How much charge puts BeLi⁶⁺'s 5gγ level at −0.78125?

An electron in ℝ³ has H = −½Δ − λ(4/r_A + 3/r_B) in atomic units, with A and B fixed 1.2 apart. 5gγ is the lowest level with axial angular momentum 4. We enclose the coupling λ at which its energy is −0.78125.

Bounds are rounded outwards (lower ones down, upper ones up), and the denominator ⟨P·WP⟩ is rounded down. Gaps come from the printed bounds.

Put ξ = (r_A+r_B)/1.2, η = (r_B−r_A)/1.2 and ψ = (x+iy)⁴e^(−0.75ξ)P(ξ,η), with AB along z. Times 2r_Ar_B, the equation becomes LP = λWP, with W = 8.4ξ + 1.2η ≥ 7.2 and
LP = −(ξ²−1)(P_ξξ − 1.5P_ξ) − 10ξ(P_ξ − 0.75P) − (1−η²)(P_ηη − 0.5625P) + 10ηP_η.
L is symmetric for the weight [(ξ²−1)(1−η²)]⁴e^(−1.5ξ), under which ξ and η are independent, with ⟨ξ⟩ = 13317/2147, ⟨ξ²⟩ = 90927/2147, ⟨ξ³⟩ = 2036051/6441, ⟨ξ⁴⟩ = 16507921/6441, ⟨η²⟩ = 1/11, ⟨η⁴⟩ = 3/143 and ⟨η⁶⟩ = 1/143.

λ is the lowest eigenvalue of this problem, and Temple's bound needs a floor ρ under the second. The values of 1/λ are the eigenvalues of the attraction relative to −½Δ + 0.78125. For one charge Z they are (4/5)Z times 1/5 (once), 1/6, 1/7, …, from hydrogen's levels at m = 4. By Weyl's inequality, the sum's second is at most A's second plus B's first. So 1/λ₂ ≤ (16/5)(1/6) + (12/5)(1/5), and ρ = 75/76 will do. Adding the two top ones already gives λ ≥ 25/28.

L acts as
L(1) = 0.5625 + 7.5ξ − 0.5625η²,
L(η) = 10.5625η + 7.5ξη − 0.5625η³,
L(ξ) = −1.5 − 9.4375ξ + 9ξ² − 0.5625ξη²,
so P = 150 + ξ + 15η has LP = 82.875 + 1115.5625ξ + 158.4375η + 9ξ² + 112.5ξη − 84.375η² − 0.5625ξη² − 8.4375η³ and WP = 1260ξ + 180η + 8.4ξ² + 127.2ξη + 18η².
Then ⟨P·LP⟩/⟨P·WP⟩ ≈ 1.1580352×10⁶/1283249.0, the mean, is between 0.902424 and 0.902425, so λ ≤ 0.902425. The residual f = LP − 0.9WP is
82.875 − 18.4375ξ − 3.5625η + 1.44ξ² − 1.98ξη − 100.575η² − 0.5625ξη² − 8.4375η³.
Averaged over η, f² is about 5567.9 − 2723.0ξ + 554.54ξ² − 53.247ξ³ + 2.0736ξ⁴, and its exact coefficients give ⟨f²⟩ ≤ 647. The variance is at most ⟨f²/W⟩/⟨P·WP⟩, and W ≥ 7.2 puts that under 647/(7.2×1283249.0) ≤ 7.01×10⁻⁵. Temple's bound, mean − variance/(ρ − mean), is λ ≥ 0.902424 − 7.01×10⁻⁵/(75/76 − 0.902425) ≥ 0.90159.

Goerisch's device recovers what W ≥ 7.2 wastes: for any polynomial w, ⟨f²/W⟩ ≤ 2⟨fw⟩ − ⟨Ww²⟩ + ⟨(f−Ww)²⟩/7.2. From 89.9 at w = 0, the best w of degrees (0,1) in ξ and η gives 38.7 (λ ≥ 0.902066), (1,2) gives 22.8 (λ ≥ 0.902213), (1,4) gives 22.8 (λ ≥ 0.902213), (2,6) gives 15.5 (λ ≥ 0.902280) and (4,8) gives 13.6 (λ ≥ 0.902298).

At w = 0, dropping any term but the 150 from 150 + ξ + 15η leaves [0.8984, 0.9027] without 15η and [0.9013, 0.9025] without ξ.

Lehmann's method maximizes Temple's bound over all P of given degrees in ξ and η, still with ρ = 75/76. The small w has the same degrees as P, and the large w, which the gap refers to, one more in ξ and two more in η. Each row raises whichever degree turns out to help more.
degrees | λ ≥ (small w) | λ ≥ (large w) | λ ≤ | gap/λ | time
(0,0) | 0.89842 | 0.90186 | 0.90268 | 0.091% | 2 ms
(0,1) | 0.90156 | 0.90222 | 0.90247 | 0.028% | 3 ms
(1,1) | 0.902144 | 0.902356 | 0.902421 | 0.0072% | 6 ms
(2,1) | 0.902219 | 0.902381 | 0.902418 | 0.0041% | 10 ms
(2,2) | 0.9023917 | 0.9024039 | 0.9024121 | 0.00091% | 20 ms
(3,2) | 0.9024061 | 0.9024093 | 0.9024117 | 0.00027% | 40 ms
(4,2) | 0.90240954 | 0.90241079 | 0.90241156 | 8.5×10⁻⁵% | 70 ms
(5,2) | 0.90241048 | 0.90241121 | 0.90241154 | 3.7×10⁻⁵% | 0.1 s

By scaling, charges 4 and 3 at the distance 1.2λ have the energy (−0.78125)/λ². By the virial theorem, distance times energy falls as they part, so BeLi⁶⁺ at 1.2 has 5gγ below (−0.78125)/0.902412 ≤ −0.8657.